Is there a gap in a qutrit chain with the moves 01 ↔ 10 and 02 ↔ 20?

Each site of an infinite chain has the states |0⟩, |1⟩, |2⟩, and H = Σhᵢ, where hᵢ acts on 2 consecutive sites as 2P₁ + P₂ + P₃, with orthogonal projectors on
P₁: 3|01⟩ − 2|10⟩
P₂: 2|02⟩ − |20⟩
P₃: the span of |11⟩, |12⟩, |22⟩
Bound Δ, the infimum of the positive spectrum over all finite defects and domain walls between zero-energy states.

All bounds are rounded outwards (lower ones down, upper ones up). The percentage after “at least” comes from the printed bounds, and is rounded down.

The moves conserve the counts N(1) and N(2). Up to period 3, the repeating pattern on which no term acts is 0.

Upper bounds. H maps a finite defect in such patterns only to other shapes and positions of it, and any positive level among these is at least Δ (z is the Bloch phase per step, tried at ±1). A search of hundreds of defects for low levels gave these examples:
- …000 2 000… only hops, in steps of 1. On it 5H = 5 − 2z − 2z⁻¹. At z = 1 this is 1/5.
- …000 1 000… only hops, in steps of 1. On it 13H = 26 − 12z − 12z⁻¹. At z = 1 this is 2/13.

On 3 sites, h₁+h₂ splits the strings on which it acts into connected classes:
001 010 100: [[18,−12,0], [−12,26,−12], [0,−12,8]]/13, eigenvalues 0, 14/13, 38/13
002 020 200: [[4,−2,0], [−2,5,−2], [0,−2,1]]/5, eigenvalues 0, 3/5, 7/5
011 101 110: [[31,−12,0], [−12,26,−12], [0,−12,21]]/13, characteristic polynomial (x − 2)(169x² − 676x + 363), eigenvalues (26 − √313)/13, 2, (26 + √313)/13
012 102 120: [[155,−60,0], [−60,92,−26], [0,−26,78]]/65, characteristic polynomial 65x³ − 325x² + 450x − 172, eigenvalues 0.641, 1.39, 2.97
021 201 210: [[52,−26,0], [−26,103,−60], [0,−60,40]]/65, characteristic polynomial x(65x² − 195x + 112), eigenvalues 0, 0.774, 2.23
022 202 220: [[9,−2,0], [−2,5,−2], [0,−2,6]]/5, eigenvalues 3/5, 7/5, 2
111 (and 3 more with this spectrum): 2
121 (and 3 more with this spectrum): 1

Lower bounds. Let εₘ be the least nonzero level of m consecutive terms with open ends. Terms more than 1 apart commute, so their products are ≥ 0, and ‖h‖ ≤ 2. Squaring the block and adding its translates, as Knabe did, then gives Δ ≥ (mεₘ − 2)/(m − 1), which no length below makes positive. Gosset and Mozgunov's weights j(m + 1 − j) on the terms give (ε₇ − 1/6) at m = 7. A semidefinite program also finds a γ for which H² − γH splits into positive m-term pieces and positive distant products, so Δ ≥ γ.
m | largest matrix | εₘ ≥ | in the class of | Gosset–Mozgunov | unknowns in the program | γ | seconds
2 | 3 | 3/5 | 002 | none | 5 | 0.153846 | 0.03
3 | 6 | 0.4343 | 0002 | none | – | not run | 0.01
4 | 10 | 0.3527 | 00002 | none | – | not run | 0.03
5 | 20 | 0.3071 | 000002 | 0.0233 | – | not run | 0.05
6 | 35 | 0.2792 | 0000002 | 0.0673 | – | not run | 0.1
7 | 70 | 0.2566 | 00000011 | 0.0899 | – | not run | 0.3

A short certificate, checked exactly, is M = {h₁,h₂} + ΣᵢΣ_P aᵢ(P) g(P) Pᵢ ≥ 0, where h = Σg(P) P:
projector | g | a₁, a₂ | g − Σa
P₁ | 2 | 12/13, 12/13 | 2/13
P₂ | 1 | 1/2, 9/26 | 2/13
P₃ | 1 | 2/3, 7/39 | 2/13
The anticommutators have total weight 1 at distance 1, as in H², and farther terms commute and have products ≥ 0. So the translates of M add up to at most H² − (2/13)H, and Δ ≥ 2/13. On each class of connected states on which a term acts, M is
001 010 100: [[216,−360,144], [−360,600,−240], [144,−240,96]]/169, eigenvalues 0 (×2), 912/169
002 020 200: [[180,−298,104], [−298,513,−182], [104,−182,65]]/650, characteristic polynomial x(32500x² − 37900x + 357), eigenvalues 0, 0.00950, 1.16
011 101 110: [[2143,−1548,432], [−1548,1800,−1188], [432,−1188,1250]]/507, eigenvalues 0.0229, 2.33, 7.89
012 102 120: eigenvalues 0.0289, 1.24, 5.93
021 201 210: [[676,−1274,624], [−1274,3265,−1752], [624,−1752,960]]/1690, characteristic polynomial x(8450x² − 24505x + 2688), eigenvalues 0, 0.114, 2.79
022 202 220: [[4250,−1794,312], [−1794,1359,−1206], [312,−1206,2215]]/1950, eigenvalues 0.0276, 1.25, 2.73
111 (and 3 more with this spectrum): 37/13
121 (and 1 more with this spectrum): 2/3
211 (and 1 more with this spectrum): 7/39

The certificate meets the last defect's level, so Δ = 2/13 exactly. The level ε₇ exceeds Δ by at least 66%.